The saturation field of the Hubbard model on a chain with pentagons and four sites per cell

Spin-½ electrons move on an infinite one-dimensional lattice with sites A, B, C and D in each cell. Each cell's bonds, with the far end's cell offset in brackets, are of three types:
  α: A–B
  β: B–C, A–C(1)
  γ: C–D, D–C(1)
Coordination numbers are 2 for A, B and D, and 4 for C.

  H = −Σ_bonds t T_ij + Σ_sites U d_i,

with T_ij = Σ_σ (c†_iσ c_jσ + h.c.), n_i = n_i↑ + n_i↓ and d_i = n_i↑ n_i↓. Here t = 1 and U = 6. There is n = 1 electron per site. A field adds −ω times the total Sᶻ. What is the least ω = ω_c at which the state with all spins up is a ground state?

Bounds are rounded outwards (lower ones down, upper ones up), and Lanczos's values of Δ up; a tiny safety margin can shift even round values. Percentages come from the printed bounds.

A lower bound on ω_c. The polarized state cannot hop, and is an eigenstate of H with energy 0 per site. If one flipped spin changes H by Δ, a dilute gas of them wins for ω < −Δ. Apply −S⁻_A − S⁻_B + 4 S⁻_C − 2 S⁻_D, summed over the cells R with phase exp(ikR) at k = 0. Lanczos's recursion from this state has the diagonal elements 0, 6, 30426/5087, ≈5.8775, ≈5.6476 and squared couplings 122/11, 5087/671, ≈5.2603, ≈8.9833. Numbers marked ≈ are rounded from exact fractions, which the later steps use. Two vectors give Δ = 3 − √(9 + 122/11) ≤ −1.4822, and further ones −1.6626, −1.6819 and −1.6862.
A larger basis has every configuration, up to translation, that H reaches in a few steps from a flip within one site. With 160 of them, the lowest Δ is about −1.688 at k = 0, −1.677 at π/6, −1.649 at π/3, −1.609 at π/2, −1.568 at 2π/3, −1.538 at 5π/6 and −1.527 at π. At k = 0 the proved bounds are:
steps | configurations | ω_c is at least
1 | 14 | 1.4858
2 | 32 | 1.6717
3 | 48 | 1.6860
4 | 64 | 1.6875
6 | 96 | 1.6877
Going on to 192 configurations adds nothing at this precision.
The flip can also fall apart. A hole at k = 0 changes H by at most −2.3234, and a distant down electron at k = 0 by at most 3.3187, which together prove nothing.

An upper bound. Spread the terms of one cell of H − ωSᶻ − μ Σ n_i over equivalent places in a cluster operator h, or in several (I, II, …). The whole is then a positive sum of symmetric copies of these, so if all spins up is lowest in each, it is an exact ground state. The table has the least ω for which this was proved, with each type of term's total shared equally and with the shares optimized. In equal sharing, each of several clusters counts once for every symmetric copy that it has per cell. The equivalent sites are A ~ B. Sites are named by position, so B1 is site B of cell 1.
row | sites | bonds | equal weights | optimized | excess over 1.6877 | seconds
(a) | A0 B0; A0 C1; C0 D0 | 1α; 1β; 1γ | 3.404 | 3.083 | 83% | 0.1
(b) | A0 D0 C1; A0 B0 C0 | 1β 1γ; 1α 1β | 4.004 | 2.662 | 58% | 0.3
(c) | A0 B0 C0; C0 D0 C1 | 1α 1β; 2γ | 3.547 | 2.508 | 49% | 0.2
(d) | A0 B0 C0 D0 | 1α 1β 1γ | 3.040 | 2.538 | 50% | 0.1
(e) | A0 B0 C0 D0 C1 | 1α 2β 2γ | 2.075 | 2.075 | 23% | 0.2
(f) | A0 B0 C0 D0 B1 C1 | 1α 3β 2γ | 2.113 | 1.983 | 17% | 1
(g) | A0 B0 C0 D0 B1 C1 D1 | 1α 3β 3γ | 2.389 | 1.793 | 6.2% | 3

Row (a), with sites numbered from 1 as listed, has bonds α 12 in I, β 12 in II and γ 12 in III. At ω = 3.09 and μ = 3.256, take
  h on I = −T_12 + 2.108(d_1 + d_2)/2 − 1.567(n_1 + n_2)/2 − 3.09(Sᶻ_1 + Sᶻ_2)/2.
  h on II = −2 T_12 + 9.892 d_1 + 1.054 d_2 − 4.945 n_1 − 0.527 n_2 − 3.09 Sᶻ_1 − 1.545 Sᶻ_2.
  h on III = −2 T_12 + 4.946 d_1 + 6 d_2 − 2.729 n_1 − 3.256 n_2 − 1.545 Sᶻ_1 − 3.09 Sᶻ_2.
All spins up has −3.112, −7.7895 and −8.3025. With Sᶻ lower by ½, 1, 3/2, … the lowest levels exceed that by about 0.04, 0.004, 1.59, 3.09 on I; 0.62, 0.005, 3.51, 4.64 on II; 1.54, 0.005, 3.95, 4.64 on III. So ω_c ≤ 3.09. The table's 3.083 has a separate certificate, not shown, with less rounded coefficients.

Row (b) has bonds β 13, γ 23 in I and α 12, β 23 in II. At ω = 2.67 and μ = 3, take
  h on I = −0.949 T_13 − 2 T_23 + 1.592 d_1 + 6.131 d_3 + 6 d_2 − 0.796 n_1 − 3.066 n_3 − 3 n_2 − 1.704 Sᶻ_1 − 2.09 Sᶻ_3 − 2.67 Sᶻ_2.
  h on II = −T_12 − 1.051 T_23 + 1.655 d_1 + 8.753 d_2 − 0.131 d_3 − 0.827 n_1 − 4.377 n_2 + 0.066 n_3 − 0.853 Sᶻ_1 − 2.783 Sᶻ_2 − 0.58 Sᶻ_3.
All spins up has −10.094 and −7.246. The levels exceed that by about 1.13, 0.006, 1.65, 1.88, 5.66, 6.46 on I; 0.002, 0.004, 0.45, 0.63, 3.47, 4.22 on II. So ω_c ≤ 2.67. The table's 2.662 has a separate certificate.

Row (e) has bonds α 12, β 15 23, γ 34 45. At ω = 2.08 and μ = 2.75, take
  h = −T_12 − 2(T_15 + T_23)/2 − 2(T_34 + T_45)/2 + 12(d_1 + d_2)/2 + 6(d_3 + d_5)/2 + 6 d_4 − 5.5(n_1 + n_2)/2 − 2.75(n_3 + n_5)/2 − 2.75 n_4 − 4.16(Sᶻ_1 + Sᶻ_2)/2 − 2.08(Sᶻ_3 + Sᶻ_5)/2 − 2.08 Sᶻ_4.
All spins up has −15.16. The levels exceed that by about 0.94, 0.004, 0.83, 0.29, 2.37, 2.24, 4.47, 5.16, 7.91, 8.32. So ω_c ≤ 2.08. The table's 2.075 has a separate certificate.

Row (f) has bonds α 12, β 16 23 56, γ 34 46. At ω = 1.99 and μ = 2.911, take
  h = −T_12 − 1.001 T_16 − 0.298 T_23 − 0.701 T_56 − 0.652 T_34 − 1.348 T_46 + 5.901 d_1 + 3.185 d_2 + 2.914 d_5 − 0.185 d_3 + 6.185 d_6 + 6 d_4 − 2.793 n_1 − 1.329 n_2 − 1.7 n_5 + 0.086 n_3 − 2.997 n_6 − 2.911 n_4 − 2.033 Sᶻ_1 − 0.662 Sᶻ_2 − 1.285 Sᶻ_5 − 0.543 Sᶻ_3 − 1.447 Sᶻ_6 − 1.99 Sᶻ_4.
All spins up has −15.624. The levels exceed that by about 0.0009, 0.005, 0.03, 0.17, 0.38, 0.71, 1.79, 2.17, 4.13, 4.73, 7.30, 7.96. So ω_c ≤ 1.99. The table's 1.983 has a separate certificate.

Row (g) is best, and equal weights reach only 2.075. Result: 1.6877 ≤ ω_c ≤ 1.793. So no larger complex can lie more than 0.1053 per flip below the best of the trial states. The upper bound comes from row (g), by a separate certificate that is not shown.